Ground state of 6 logarithmic charges on the real line beside 1 fixed charge

6 classical unit charges move on the real line, with the pair energy −ln|x − x′|. Each also has the energy U(x) = x²/2 − 3x − 5 ln|x|, from a displaced harmonic trap and a charge 5 fixed at 0. Find the lowest energy E₀, and how many charges lie on each side of 0.

Bounds, including the cost of any other n, are rounded outwards (lower ones down, upper ones up). Gaps come from the printed bounds.

With the order fixed, and the number n of charges left of 0, every term is convex, so the energy lies above its tangent plane and a stationary point is that sector's minimum. Following Stieltjes, let y = Π(x − x_i). The force on x_i from the other mobile charges is y″/(2y′), and must equal U′ = x − 3 − 5/x. So xy″ + (−2x² + 6x + 10)y′ vanishes at all 6 zeros of y, and is a multiple of y. The leading power fixes the factor as −12x + λ, with λ still free.

Moving −12xy to the left leaves a tridiagonal eigenvalue problem for λ:
1 ↦ 12x
x ↦ 10x² + 6x + 10
x² ↦ 8x³ + 12x² + 22x
x³ ↦ 6x⁴ + 18x³ + 36x²
x⁴ ↦ 4x⁵ + 24x⁴ + 52x³
x⁵ ↦ 2x⁶ + 30x⁵ + 70x⁴
x⁶ ↦ 36x⁶ + 90x⁵
The leading minors of λ minus this matrix, by the three-term recursion, are
λ
λ² − 6λ − 120
λ³ − 18λ² − 268λ + 1440
λ⁴ − 36λ³ − 232λ² + 7992λ + 8640
λ⁵ − 60λ⁴ + 320λ³ + 19176λ² − 99552λ − 656640
λ⁶ − 90λ⁵ + 1840λ⁴ + 19656λ³ − 609872λ² + 92160λ + 17280000
λ⁷ − 126λ⁶ + 4900λ⁵ − 35784λ⁴ − 1375088λ³ + 18595872λ² + 31881600λ − 503884800

The last has 7 real roots. Each gives a y with a different n, as isolating its zeros in interval arithmetic shows, so every sector is covered. Σx and E use the unrounded zeros.
λ | Σx | zeros | n | E, at least
−15.646 | 25.823 | 2.311, 3.125, 3.888, 4.652, 5.459, 6.388 | 0 | −65.551157
−5.289 | 20.645 | −1.42, 2.689, 3.561, 4.385, 5.234, 6.196 | 1 | −59.2647
5.558 | 15.221 | −1.798, −1.066, 3.105, 4.048, 4.962, 5.97 | 2 | −49.1820
16.934 | 9.533 | −2.095, −1.406, −0.849, 3.573, 4.615, 5.696 | 3 | −35.3495
28.85 | 3.575 | −2.351, −1.684, −1.154, −0.7, 4.12, 5.344 | 4 | −17.6985
41.305 | −2.652 | −2.582, −1.93, −1.412, −0.973, −0.59, 4.834 | 5 | 3.9209
54.288 | −9.144 | −2.795, −2.153, −1.643, −1.211, −0.836, −0.506 | 6 | 29.7689
Each sector attains its E, so −65.551157 ≤ E₀ ≤ −65.551156, with n = 0. Any other n costs at least 6.2 more. For n = 0, y ≈ x⁶ − 25.82x⁵ + 272.2x⁴ − 1497x³ + 4528x² − 7127x + 4555.

Cluster bounds, for comparison. Averaging over all subsets of m charges, E is 30/(m(m − 1)) times the mean energy of a subset in the weaker field tU, with t = (m − 1)/5. The same equation gives a subset's minimum. The last column is the gap per pair, relative to the unit coupling.
m | t | best positions | minimum | factor | lower bound | gap
2 | 1/5 | 2.913, 5.684 | −4.90490 | 15 | −73.574 | 53%
3 | 2/5 | 2.631, 4.266, 6.008 | −13.92853 | 5 | −69.643 | 27%
4 | 3/5 | 2.48, 3.679, 4.866, 6.186 | −27.06639 | 5/2 | −67.666 | 14%
5 | 4/5 | 2.381, 3.345, 4.267, 5.221, 6.303 | −44.28175 | 3/2 | −66.423 | 5.8%